Positive operators on three qubits: is (A + B)² ≥ A²?

X, Y, Z are Pauli matrices, and a string is a product of them. Show that A and B are nonnegative, and decide whether (A + B)² ≥ A², as it would be for numbers.
  (a) A = 10 + 4X₂X₃ − 4X₁Z₃ + 4Y₂Y₃; B = 5 − 2X₁X₂ − X₁X₃ + 2Z₃
  (b) A = 6 − 4X₂X₃ + X₁Z₃ + Y₂Y₃; B = 8 − 4X₁X₂ − 3X₁X₃ − 2Z₃
  (c) A = 8 − 3X₂X₃ − X₁Z₃ − 4Y₂Y₃; B = 8 − 3X₁X₂ + 4X₁X₃ − 3Z₃
  (d) A = 7 − X₂X₃ − 3X₁Z₃ − 3Y₂Y₃; B = 7 + X₁X₂ + 4X₁X₃ + 4Z₃

Bounds are rounded outwards (lower ones down, upper ones up).

(a) A sum Σ aP of mutually anticommuting strings squares to Σ a², so it is at least −√(Σ a²). Splitting the terms into such groups,
  −4X₁Z₃ + 4Y₂Y₃ ≥ −√(16 + 16) = −4√2
  4X₂X₃ ≥ −4
and A ≥ 6 − 4√2 ≥ 0.34. Likewise
  −X₁X₃ + 2Z₃ ≥ −√(1 + 4) = −√5
  −2X₁X₂ ≥ −2
and B ≥ 3 − √5 ≥ 0.76. If A and B commuted, that would settle it. But AB − BA = −16iX₂Y₃ + 8iY₃ + 16iX₁Z₂Y₃ + 8iX₁Y₂Z₃ + 16iY₂X₃.

Anticommuting pairs drop out of the symmetric product: AB + BA = 100 − 36X₁X₃ − 48X₁X₂ + 40X₂X₃ + 16X₂Z₃ − 16X₁ − 40X₁Z₃ + 40Y₂Y₃ + 40Z₃, and B² = 34 + 4X₂X₃ − 8X₁X₂Z₃ − 20X₁X₂ − 10X₁X₃ + 20Z₃. The question is whether M = (A + B)² − A² = AB + BA + B² = 134 + 2H is nonnegative, where H = −23X₁X₃ − 34X₁X₂ + 22X₂X₃ + 8X₂Z₃ − 8X₁ − 20X₁Z₃ + 20Y₂Y₃ + 30Z₃ − 4X₁X₂Z₃.

Take the state (unnormalized, with Z = 1 on ↑):
  |↑↑↑⟩ − 7|↑↑↓⟩ + |↑↓↑⟩ + 5|↑↓↓⟩ − |↓↑↑⟩ + 7|↓↑↓⟩ − |↓↓↑⟩ − 5|↓↓↓⟩ on sites 1, 2 and 3, with ⟨X₁⟩ = −1, ⟨Z₃⟩ = ⟨X₁X₂Z₃⟩ = −18/19, ⟨X₁X₂⟩ = 17/19, ⟨X₁X₃⟩ = 1/19, ⟨X₁Z₃⟩ = ⟨X₂Z₃⟩ = 18/19, ⟨X₂X₃⟩ = −1/19, ⟨Y₂Y₃⟩ = −6/19
This gives ⟨H⟩ = −23·(1/19) − 34·(17/19) + 22·(−1/19) + 8·(18/19) − 8·(−1) − 20·(18/19) + 20·(−6/19) + 30·(−18/19) − 4·(−18/19) = −1275/19 ≤ −67.1052. Then ⟨M⟩ = 134 + 2·(−1275/19) = −4/19 ≤ −0.2105, so the inequality is false. M's least eigenvalue (uncertified) is about −0.353.

(b) Grouping the terms,
  −4X₂X₃ + X₁Z₃ ≥ −√(16 + 1) = −√17
  Y₂Y₃ ≥ −1
and A ≥ 5 − √17 ≥ 0.87. Likewise
  −3X₁X₃ − 2Z₃ ≥ −√(9 + 4) = −√13
  −4X₁X₂ ≥ −4
and B ≥ 4 − √13 ≥ 0.39. But AB − BA = −16iX₂Y₃ − 6iY₃ + 8iX₁Z₂Y₃ + 6iX₁Y₂Z₃ − 4iY₂X₃.

Now AB + BA = 96 − 4X₁X₃ − 24X₁X₂ − 64X₂X₃ − 8X₂Z₃ − 4X₁ + 16X₁Z₃ + 16Y₂Y₃ − 24Z₃, and B² = 93 + 24X₂X₃ + 16X₁X₂Z₃ − 64X₁X₂ − 48X₁X₃ − 32Z₃. The question is whether M = AB + BA + B² = 189 + 4H is nonnegative, where H = −13X₁X₃ − 22X₁X₂ − 10X₂X₃ − 2X₂Z₃ − X₁ + 4X₁Z₃ + 4Y₂Y₃ − 14Z₃ + 4X₁X₂Z₃.

Take the state:
  7|↑↑↑⟩ + 4|↑↑↓⟩ + 6|↑↓↑⟩ + 5|↑↓↓⟩ + 7|↓↑↑⟩ + 4|↓↑↓⟩ + 6|↓↓↑⟩ + 5|↓↓↓⟩ on sites 1, 2 and 3, with ⟨X₁⟩ = 1, ⟨Z₃⟩ = ⟨X₁Z₃⟩ = ⟨X₂Z₃⟩ = ⟨X₁X₂Z₃⟩ = 22/63, ⟨X₁X₂⟩ = 62/63, ⟨X₁X₃⟩ = 58/63, ⟨X₂X₃⟩ = 59/63, ⟨Y₂Y₃⟩ = −11/63
This gives ⟨H⟩ = −13·(58/63) − 22·(62/63) − 10·(59/63) − 2·(22/63) − 1 + 4·(22/63) + 4·(−11/63) − 14·(22/63) + 4·(22/63) = −997/21 ≤ −47.4761. Then ⟨M⟩ = 189 + 4·(−997/21) = −19/21 ≤ −0.9047, so the inequality is false. M's least eigenvalue is about −1.276.

(c) Grouping the terms,
  −X₁Z₃ − 4Y₂Y₃ ≥ −√(1 + 16) = −√17
  −3X₂X₃ ≥ −3
and A ≥ 5 − √17 ≥ 0.87. Likewise
  4X₁X₃ − 3Z₃ ≥ −√(16 + 9) = −5
  −3X₁X₂ ≥ −3
and B ≥ 0. But AB − BA = −18iX₂Y₃ − 8iY₃ − 24iX₁Z₂Y₃ + 32iX₁Y₂Z₃ + 24iY₂X₃.

Now AB + BA = 128 + 82X₁X₃ − 72X₁X₂ − 48X₂X₃ + 6X₂Z₃ + 6X₁ − 16X₁Z₃ − 64Y₂Y₃ − 48Z₃, and B² = 98 − 24X₂X₃ + 18X₁X₂Z₃ − 48X₁X₂ + 64X₁X₃ − 48Z₃. The question is whether M = AB + BA + B² = 226 + 2H is nonnegative, where H = 73X₁X₃ − 60X₁X₂ − 36X₂X₃ + 3X₂Z₃ + 3X₁ − 8X₁Z₃ − 32Y₂Y₃ − 48Z₃ + 9X₁X₂Z₃.

Take the state:
  4|↑↑↑⟩ − |↑↑↓⟩ + 4|↑↓↑⟩ − 2|↑↓↓⟩ + 4|↓↑↑⟩ − |↓↑↓⟩ + 4|↓↓↑⟩ − 2|↓↓↓⟩ on sites 1, 2 and 3, with ⟨X₁⟩ = 1, ⟨Z₃⟩ = ⟨X₁Z₃⟩ = 27/37, ⟨X₁X₂⟩ = 36/37, ⟨X₁X₃⟩ = ⟨X₂X₃⟩ = −24/37, ⟨X₂Z₃⟩ = ⟨X₁X₂Z₃⟩ = 28/37, ⟨Y₂Y₃⟩ = 8/37
This gives ⟨H⟩ = 73·(−24/37) − 60·(36/37) − 36·(−24/37) + 3·(28/37) + 3 − 8·(27/37) − 32·(8/37) − 48·(27/37) + 9·(28/37) = −4369/37 ≤ −118.0810. Then ⟨M⟩ = 226 + 2·(−4369/37) = −376/37 ≤ −10.1621, so the inequality is false. M's least eigenvalue is about −10.501.

(d) Grouping the terms,
  −3X₁Z₃ − 3Y₂Y₃ ≥ −√(9 + 9) = −3√2
  −X₂X₃ ≥ −1
and A ≥ 6 − 3√2 ≥ 1.75. Likewise
  4X₁X₃ + 4Z₃ ≥ −√(16 + 16) = −4√2
  X₁X₂ ≥ −1
and B ≥ 6 − 4√2 ≥ 0.34. But AB − BA = 8iX₂Y₃ − 24iY₃ + 6iX₁Z₂Y₃ + 24iX₁Y₂Z₃ − 24iY₂X₃.

Now AB + BA = 98 + 54X₁X₃ + 6X₁X₂ − 14X₂X₃ − 6X₂Z₃ − 24X₁ − 42X₁Z₃ − 42Y₂Y₃ + 56Z₃, and B² = 82 + 8X₂X₃ + 8X₁X₂Z₃ + 14X₁X₂ + 56X₁X₃ + 56Z₃. The question is whether M = AB + BA + B² = 180 + 2H is nonnegative, where H = 55X₁X₃ + 10X₁X₂ − 3X₂X₃ − 3X₂Z₃ − 12X₁ − 21X₁Z₃ − 21Y₂Y₃ + 56Z₃ + 4X₁X₂Z₃.

Take the state:
  2|↑↑↑⟩ − 5|↑↑↓⟩ − 3|↑↓↑⟩ + 4|↑↓↓⟩ + 2|↓↑↑⟩ − 5|↓↑↓⟩ − 3|↓↓↑⟩ + 4|↓↓↓⟩ on sites 1, 2 and 3, with ⟨X₁⟩ = 1, ⟨Z₃⟩ = ⟨X₁Z₃⟩ = −14/27, ⟨X₁X₂⟩ = −26/27, ⟨X₁X₃⟩ = −22/27, ⟨X₂X₃⟩ = 23/27, ⟨X₂Z₃⟩ = ⟨X₁X₂Z₃⟩ = 14/27, ⟨Y₂Y₃⟩ = 7/27
This gives ⟨H⟩ = 55·(−22/27) + 10·(−26/27) − 3·(23/27) − 3·(14/27) − 12 − 21·(−14/27) − 21·(7/27) + 56·(−14/27) + 4·(14/27) = −2486/27 ≤ −92.0740. Then ⟨M⟩ = 180 + 2·(−2486/27) = −112/27 ≤ −4.1481, so the inequality is false. M's least eigenvalue is about −4.255.